NH₃⁹⁺ as a square: a two-sided bound from Temple's inequality, with the next level bounded by Sturmians

An electron moves around these fixed nuclei, with positions (x, y, z) in bohr:
  1: charge 7 at (0.002, 0.002, 0)
  2: charge 1 at (−0.398, 0.002, 0)
  3: charge 1 at (−0.398, −0.398, 0)
  4: charge 1 at (0.002, −0.398, 0)
E is the ground-state energy. In atomic units, without the constant repulsion between the nuclei, H = −∇²/2 + V, where V is the sum over the nuclei of −(charge)/(distance from the nucleus). Write Δ for ∇².
A variational calculation with many Gaussians gives E ≈ −31.311 (computed). It guides the search, but the proof does not rely on it. The task is to bound E from both sides, without a basis set. Proved bounds are rounded outwards at each step, and the window comes from the printed bounds.

Let E₁ be the next level among states that are even in z, as the lowest one is. On these states (H − E)(H − E₁) ≥ 0, as no level lies between. For a trial state with mean ⟨H⟩ < E₁ and variance σ² = ⟨H²⟩ − ⟨H⟩², that gives
  ⟨H⟩ − σ²/(E₁ − ⟨H⟩) ≤ E ≤ ⟨H⟩ (Temple's inequality).
E₁ may be replaced by a proved lower bound that is still above ⟨H⟩, but not by a variational estimate, which is too high. So first bound E₁ from below.

Let T = (k² − ∇²)/2. By the Birman–Schwinger principle, H has as many levels below −k²/2 as −kT⁻¹V has eigenvalues above k. For one nucleus of charge Z, that operator's eigenvalues are Z/n, and its eigenfunctions are the Sturmians of shell n, which are hydrogen-like orbitals that all have the exponent k. Keep the shells n ≤ N on each nucleus, and raise its other eigenvalues to Z/(N + 1). In the inner product ⟨f|T|g⟩, that gives
  −kT⁻¹V ≤ C + F,
where the number C is the sum of Z/(N + 1) over the nuclei, and F is the sum of Z(1/n − 1/(N + 1)) times the projection on each shell that is kept. F has finite rank, so its eigenvalues are those of a small matrix of the Sturmians' overlaps. These are polynomials times exponentials, such as (1 + kR) exp(−kR) for two 1s Sturmians a distance R apart. If C plus F's second largest eigenvalue on these states is at most k, then E₁ ≥ −k²/2. Each step tries one more shell on each group of nuclei, up to N = 3, and keeps the best if it gains enough. Here are the smallest such k, rounded up, as shells are added, where N is listed for the groups of nuclei {1}, {2, 4} and {3}:
  N | size of the matrix | C | k | F's two largest eigenvalues | −k²/2, rounded down
  1, 1, 1 | 4 | 5.000 | 5.66 | 3.655, 0.653 | −16.1
  2, 1, 1 | 7 | 3.833 | 5.44 | 4.840, 1.606 | −14.8 (kept)
  1, 2, 1 | 10 | 4.667 | 5.51 | 3.864, 0.838 | −15.2
  1, 1, 2 | 7 | 4.833 | 5.62 | 3.711, 0.781 | −15.8
  3, 1, 1 | 13 | 3.250 | 5.43 | 5.424, 2.178 | −14.8
  2, 2, 1 | 13 | 3.500 | 5.28 | 5.063, 1.779 | −14.0 (kept)
  2, 1, 2 | 10 | 3.667 | 5.38 | 4.904, 1.705 | −14.5
One more step, not shown, raises the bound by less than 5% of its distance from the computed E, so it is not kept. At k = 5.28, the condition was verified in interval arithmetic, which proves E₁ ≥ −14.

Terms that are alike share a coefficient, and are written as sums:
  Σ is over all the nuclei
  Σ_A is over nucleus 1
  Σ_B is over nuclei 2 and 4
  Σ_C is over nucleus 3
  Σ_K is over the pairs (1, 2) and (1, 4), 0.40 apart
  Σ_L is over the pairs (2, 3) and (4, 3), 0.40 apart
  Σ_M is over the pair (1, 3), 0.57 apart
  Σ_N is over the pair (2, 4), 0.57 apart
  Σ_T is over the triples (1, 2, 3) and (1, 4, 3)
  Σ_U is over the triple (1, 2, 4)
Inside a sum, a, b and d are the electron's distances from the first, second and third nucleus. So |∇a| = 1 and Δa = 2/a, and c = ∇a·∇b is the cosine of the angle between the directions to the two nuclei. Also r² = x² + y² + z².

Now take ψ = P, with P a combination of Slater-like functions, so that Hψ = VP − ΔP/2. The variance is the mean square of Hψ/ψ − ⟨H⟩, the deviation of the local energy. The tables of regions show where that is large, but do not steer the search. Each round scans a fixed list of functions, with exponents and constants sized from the variational calculation, skipping any that are nearly combinations of those in use. Of the candidates that do not raise ⟨H⟩ too far, it keeps the one that gives the least σ². The others shown are sampled afterwards, favouring a low σ² or ⟨H⟩ but leaving out near-ties with the one kept. These rounds are only computed, and the last state is then treated rigorously.

Using the computed E, draw an exponent at random near 0.9√(−2E), and round it. Start with equal orbitals on all the nuclei, P = Σ(exp(−6.8a)).
Then ⟨H⟩ ≈ −19.2 and σ² ≈ 700. Temple's correction is about 700/5.2 ≈ 130.

Round 1. The variance comes from these regions:
  region | probability | share of σ² | mean deviation there
  within 0.1 of nucleus 1 | 3% | 5% | −32
  within 0.1 of nucleus 2 or 4 | 6% | 51% | 50
  within 0.1 of nucleus 3 | 3% | 27% | 60
  in between | 70% | 15% | −4
  over 0.3 from every nucleus | 18% | 2% | −7
Some of the candidates have these Laplacians:
  f = Σ_K(exp(−6.8a)/(0.5 + b)), Δf = Σ_K((−13.6/(a(0.5 + b)) + 46.24/(0.5 + b) − 2/(b(0.5 + b)²) + 13.6c/(0.5 + b)² + 2/(0.5 + b)³) exp(−6.8a)).
  f = Σ_B(exp(−20a)), Δf = Σ_B((400 − 40/a) exp(−20a)).
  f = Σ_L(exp(−6.8b)/(0.5 + a)), Δf = Σ_L((−13.6/(b(0.5 + a)) + 46.24/(0.5 + a) − 2/(a(0.5 + a)²) + 13.6c/(0.5 + a)² + 2/(0.5 + a)³) exp(−6.8b)).
  f = Σ_A(a² exp(−10a)), Δf = Σ_A((6 − 60a + 100a²) exp(−10a)).
  f = Σ_C(exp(−6.8a)), Δf = Σ_C((46.24 − 13.6/a) exp(−6.8a)).
  f = Σ_A(exp(−6.8a)), Δf = Σ_A((46.24 − 13.6/a) exp(−6.8a)).
With the coefficients that minimize σ² for each of the 90 candidates, the results include:
  function | its coefficient | ⟨H⟩ | σ²
  Σ_K(exp(−6.8a)/(0.5 + b)) | 170 | −31.23 | 6.63
  Σ_B(exp(−20a)) | −0.40 | −20.18 | 424
  Σ_L(exp(−6.8b)/(0.5 + a)) | −0.19 | −20.60 | 675
  Σ_A(a² exp(−10a)) | 170 | −22.42 | 381
  Σ_C(exp(−6.8a)) | −0.37 | −20.41 | 683
  Σ_A(exp(−6.8a)) | 100 | −31.18 | 5.07
Keep Σ_A(exp(−6.8a)). Rounded, P = Σ(exp(−6.8a)) + 100 Σ_A(exp(−6.8a)).
Then ⟨H⟩ ≈ −31.18 and σ² ≈ 5.1. Temple's correction is about 5.1/17 ≈ 0.30.

Round 2. The variance comes from these regions:
  region | probability | share of σ² | mean deviation there
  within 0.1 of nucleus 1 | 16% | 37% | −2.3
  within 0.1 of nucleus 2 or 4 | under 0.5% | 3% | −5
  within 0.1 of nucleus 3 | under 0.5% | 1% | 7
  in between | 68% | 33% | −0.1
  over 0.3 from every nucleus | 16% | 26% | 2.6
Some of the candidates have these Laplacians:
  f = Σ_B(exp(−6.8a)/(0.2 + a)), Δf = Σ_B((−13.6/(a(0.2 + a)) + 46.24/(0.2 + a) − 2/(a(0.2 + a)²) + 13.6/(0.2 + a)² + 2/(0.2 + a)³) exp(−6.8a)).
  f = Σ_B(a exp(−10a)), Δf = Σ_B((2/a − 40 + 100a) exp(−10a)).
  f = exp(−6.8√(0.1 + r²)), Δf = (46.24r²/(0.1 + r²) + 6.8r²/((0.1 + r²)√(0.1 + r²)) − 20.4/√(0.1 + r²)) exp(−6.8√(0.1 + r²)).
  f = Σ_L(a exp(−6.8b)), Δf = Σ_L((2/a − 13.6a/b + 46.24a − 13.6c) exp(−6.8b)).
  f = Σ_K(b² exp(−6.8a)), Δf = Σ_K((6 − 13.6b²/a + 46.24b² − 27.2bc) exp(−6.8a)).
With the coefficients that minimize σ² for each of the 89 candidates, the results include:
  function | its coefficient | ⟨H⟩ | σ²
  Σ_B(exp(−6.8a)/(0.2 + a)) | 0.23 | −31.180 | 4.96
  Σ_T(abd exp(−2.3a − 2.3b − 2.3d)) | −61 | −31.201 | 4.22
  Σ_B(a exp(−10a)) | no gain (meaning under about 1%)
  exp(−6.8√(0.1 + r²)) | −22 | −31.223 | 2.68
  Σ_L(a exp(−6.8b)) | −0.90 | −31.183 | 4.92
  Σ_K(b² exp(−6.8a)) | −26 | −31.298 | 2.00
Keep Σ_K(b² exp(−6.8a)). Rounded, P = Σ(exp(−6.8a)) + 100 Σ_A(exp(−6.8a)) − 26 Σ_K(b² exp(−6.8a)).
Then ⟨H⟩ ≈ −31.30 and σ² ≈ 2.0. Temple's correction is about 2.0/17 ≈ 0.12.

Round 3. The variance comes from these regions:
  region | probability | share of σ² | mean deviation there
  within 0.1 of nucleus 1 | 16% | 63% | −1.1
  within 0.1 of nucleus 2 or 4 | 1% | 5% | −3.9
  within 0.1 of nucleus 3 | under 0.5% | 4% | 8
  in between | 70% | 23% | 0.2
  over 0.3 from every nucleus | 13% | 5% | 0.4
Some of the candidates have these Laplacians:
  f = Σ_N(exp(−3.4a − 3.4b)/(a + b)), Δf = Σ_N((−6.8/(a(a + b)) − 6.8/(b(a + b)) + 23.12(1 + c)/(a + b) − 2/(a(a + b)²) − 2/(b(a + b)²) + 13.6(1 + c)/(a + b)² + 4(1 + c)/(a + b)³) exp(−3.4a − 3.4b)).
  f = Σ_K((a² − b²) exp(−20a)), Δf = Σ_K((−120a + 40b²/a + 400a² − 400b² + 80bc) exp(−20a)).
  f = Σ_M(ab exp(−5a − 5b)), Δf = Σ_M((2a/b + 2b/a − 10a(2 + c) − 10b(2 + c) + 2c + 50ab(1 + c)) exp(−5a − 5b)).
With the coefficients that minimize σ² for each of the 88 candidates, the results include:
  function | its coefficient | ⟨H⟩ | σ²
  Σ_N(exp(−3.4a − 3.4b)/(a + b)) | 3.6 | −31.301 | 1.85
  Σ_K((a² − b²) exp(−20a)) | −5.5 | −31.301 | 0.718
  Σ_M(ab exp(−5a − 5b)) | −63 | −31.295 | 1.92
  Σ_U(abd exp(−2.3a − 2.3b − 2.3d)) | −35 | −31.294 | 1.92
Keep Σ_K((a² − b²) exp(−20a)). Rounded, P = Σ(exp(−6.8a)) + 90 Σ_A(exp(−6.8a)) − 25 Σ_K(b² exp(−6.8a)) − 5 Σ_K((a² − b²) exp(−20a)).
Then ⟨H⟩ ≈ −31.301 and σ² ≈ 0.73. Temple's correction is about 0.73/17 ≈ 0.043.

Round 4. The variance comes from these regions:
  region | probability | share of σ² | mean deviation there
  within 0.1 of nucleus 1 | 17% | 10% | −0.4
  within 0.1 of nucleus 2 or 4 | 1% | 10% | −3.1
  within 0.1 of nucleus 3 | under 0.5% | 15% | 9
  in between | 69% | 50% | 0.1
  over 0.3 from every nucleus | 13% | 15% | 0.2
Some of the candidates have these Laplacians:
  f = Σ_L(ab exp(−10a − 10b)), Δf = Σ_L((2a/b + 2b/a − 20a(2 + c) − 20b(2 + c) + 2c + 200ab(1 + c)) exp(−10a − 10b)).
  f = Σ_K(exp(−5.44a − 1.36b)), Δf = Σ_K((−10.88/a − 2.72/b + 1.8496(17 + 8c)) exp(−5.44a − 1.36b)).
  f = Σ_K(exp(−3.4a − 3.4b)/(a + b)), Δf = Σ_K((−6.8/(a(a + b)) − 6.8/(b(a + b)) + 23.12(1 + c)/(a + b) − 2/(a(a + b)²) − 2/(b(a + b)²) + 13.6(1 + c)/(a + b)² + 4(1 + c)/(a + b)³) exp(−3.4a − 3.4b)).
  f = Σ_M((a + b) exp(−3.4a − 3.4b)), Δf = Σ_M((2/a − 6.8(a + b)/a + 2/b − 6.8(a + b)/b − 13.6(1 + c) + 23.12(1 + c)(a + b)) exp(−3.4a − 3.4b)).
With the coefficients that minimize σ² for each of the 87 candidates, the results include:
  function | its coefficient | ⟨H⟩ | σ²
  Σ_L(ab exp(−10a − 10b)) | 220 | −31.302 | 0.640
  Σ_N(exp(−3.4a − 3.4b)/(a + b)) | 6.2 | −31.305 | 0.397
  Σ_K(exp(−5.44a − 1.36b)) | 1.8 | −31.302 | 0.697
  Σ_K(exp(−3.4a − 3.4b)/(a + b)) | 1.8 | −31.304 | 0.479
  Σ_M((a + b) exp(−3.4a − 3.4b)) | no gain
  Σ_U(exp(−2.3a − 2.3b − 2.3d)) | 6.5 | −31.303 | 0.583
Keep Σ_N(exp(−3.4a − 3.4b)/(a + b)). Rounded, P = Σ(exp(−6.8a)) + 170 Σ_A(exp(−6.8a)) − 45 Σ_K(b² exp(−6.8a)) − 10 Σ_K((a² − b²) exp(−20a)) + 6 Σ_N(exp(−3.4a − 3.4b)/(a + b)).
Then ⟨H⟩ ≈ −31.305 and σ² ≈ 0.41. Temple's correction is about 0.41/17 ≈ 0.024.
One more round finds a smaller σ², but it is below the search's preset floor on σ², so that state is not kept, and the search stops.

For the last state kept, integration with interval arithmetic on boxes, with separate bounds at the nuclei and far away, gives −31.3071 ≤ ⟨H⟩ ≤ −31.3031 and σ² ≤ 0.410. Temple's correction is at most 0.410/17.3 ≤ 0.0237, which proves −31.3308 ≤ E ≤ −31.3031, a window of 0.028.